Quantum energy of scalar vibrations on a three-dimensional net with coordination 4, 6 and 8 at T = 1/8

The infinite net has sites A, B and C in each cell (r₁,r₂,r₃). The bonds are A–A(1,0,0), A–B, A–B(0,0,−1), A–C(0,−1,0), A–C(0,−1,−1), B–B(1,0,0), B–B(1,0,1), B–C, B–C(0,0,−1) and their translates, where a bare letter means cell 0. Each site has one displacement u, with mass 4 on A and 1 on B, C and a pinning energy (1/2)u². Bonds have energy ½κ(u − u′)², with κ = 1 on every bond. With ħ and Boltzmann's constant 1, bound W, the excess of the quantum over the classical mean energy per mode.

Bounds are rounded outwards (lower ones down, upper ones up), and the gaps between them come from the printed numbers. The factor by which the site weights grow is rounded up to a multiple of 1/2.

W is the mean of g = T(y coth y − 1), y = 4√x, over the eigenvalues x = ω² of D, the matrix of force constants with each row divided by the mass of its site. As a sum of 2Tx/(x + ν²) over Matsubara frequencies ν, g(x) has derivatives of alternating sign. The absolute entries of D map the site weights (1, 7, 2) to (27/4, 97, 26), at most 14 times as much, so x ≤ 14, and pinning gives x ≥ 1/4.

Site A has two springs to mass 4 and four springs to mass 1, so Dᵢᵢ = 7/4 and (D²)ᵢᵢ = (7/4)² + 2×1/16 + 4×1/4 = 67/16.
Site B has two springs to mass 4 and six springs to mass 1, so Dᵢᵢ = 9 and (D²)ᵢᵢ = 9² + 2×1/4 + 6×1 = 175/2.
Site C has two springs to mass 4 and two springs to mass 1, so Dᵢᵢ = 5 and (D²)ᵢᵢ = 5² + 2×1/4 + 2×1 = 55/2.

For k = 0, 1, …, the moments mₖ = ⟨xᵏ⟩ begin 1, 21/4, 1907/48, 23003/64, 2751475/768, 38835591/1024. The means of (14 − x)xᵏ begin 35/4, 1621/48, 37783/192, 1113029/768, 37575827/3072. Those of (x − 1/4)xᵏ begin 5, 461/12, 33551/96, 1341233/384, 56877649/1536, 627870697/1536, and with both factors 379/12, 6027/32, 537623/384, 6077133/512.

A Gauss, Radau or Lobatto rule replaces the spectrum by a few weighted nodes with the same moments up to order K, fixing none, one or both ends of x's range as nodes. The others are the roots of a polynomial that is orthogonal under the weight which vanishes at those ends. The rule integrates a Hermite interpolant of g, whose remainder has one sign, so rules with a node at 1/4 give lower bounds and the others upper bounds.
K = 1: Lobatto gives (7/11) g(1/4) + (4/11) g(14) ≈ 0.085 + 0.635, so W ≥ 0.720.
   Gauss gives g(21/4), so W ≤ 1.021.
K = 2: Radau gives (73/223) g(1/4) + (150/223) g(461/60) ≈ 0.044 + 0.848, so W ≥ 0.892.
   Radau gives 0.86288 g(1621/420) + (584/4259) g(14) ≈ 0.7397 + 0.2394, so W ≤ 0.980.
K = 3: Lobatto gives 0.23433 g(1/4) + 0.68785 g(5.963) + 0.077823 g(14) ≈ 0.031 + 0.754 + 0.136, so W ≥ 0.921.
   Gauss, from the roots of 14016x² − 173772x + 355459, gives 0.6313 g(2.584) + 0.36873 g(9.8139) ≈ 0.4285 + 0.5315, so W ≤ 0.960.
K = 4: Radau, from the roots of x² − 14.866x + 44.323, gives 0.1477 g(1/4) + 0.59594 g(4.1275) + 0.2564 g(10.74) ≈ 0.0198 + 0.5309 + 0.3881, so W ≥ 0.938.
   Radau, from the roots of 2679148x² − 27810901x + 47083115, gives 0.5289 g(2.130) + 0.4300 g(8.250) + 0.04111 g(14) ≈ 0.320 + 0.564 + 0.072, so W ≤ 0.956.

Gaps are relative to the last row's midpoint, W ≈ 0.951, and some odd K are skipped.
K | W ≥ | W ≤ | gap/W
5 | 0.9439 | 0.9527 | 0.93%
6 | 0.9475 | 0.9518 | 0.45%
7 | 0.9492 | 0.9514 | 0.23%
8 | 0.95046 | 0.95125 | 0.083%
10 | 0.95089 | 0.95112 | 0.024%
12 | 0.950986 | 0.951060 | 0.0078%
14 | 0.951031 | 0.951050 | 0.0020%
16 | 0.9510401 | 0.9510462 | 0.00064%
These rules and 16 exact moments took 0.2 s. The Wigner–Kirkwood series begins 7/2 − 3814/135 + 368048/945 − 3521888/567 ≈ −5847, with growing terms. Over a range of T, K = 8 gives:
T | W ≥ | W ≤
1/2 | 0.628181 | 0.628183
1/4 | 0.82969 | 0.82983
1/8 | 0.95046 | 0.95125
1/16 | 1.01273 | 1.01372
1/32 | 1.04397 | 1.04497

Taking diagonal elements on A alone, with moments 1, 7/4, 67/16, 1057/64, 27395/256, 960645/1024, …, bounds its kinetic energy per coordinate: 0.3216315 ≤ ⟨p²/2m⟩ ≤ 0.3216337, where classically it is 1/16.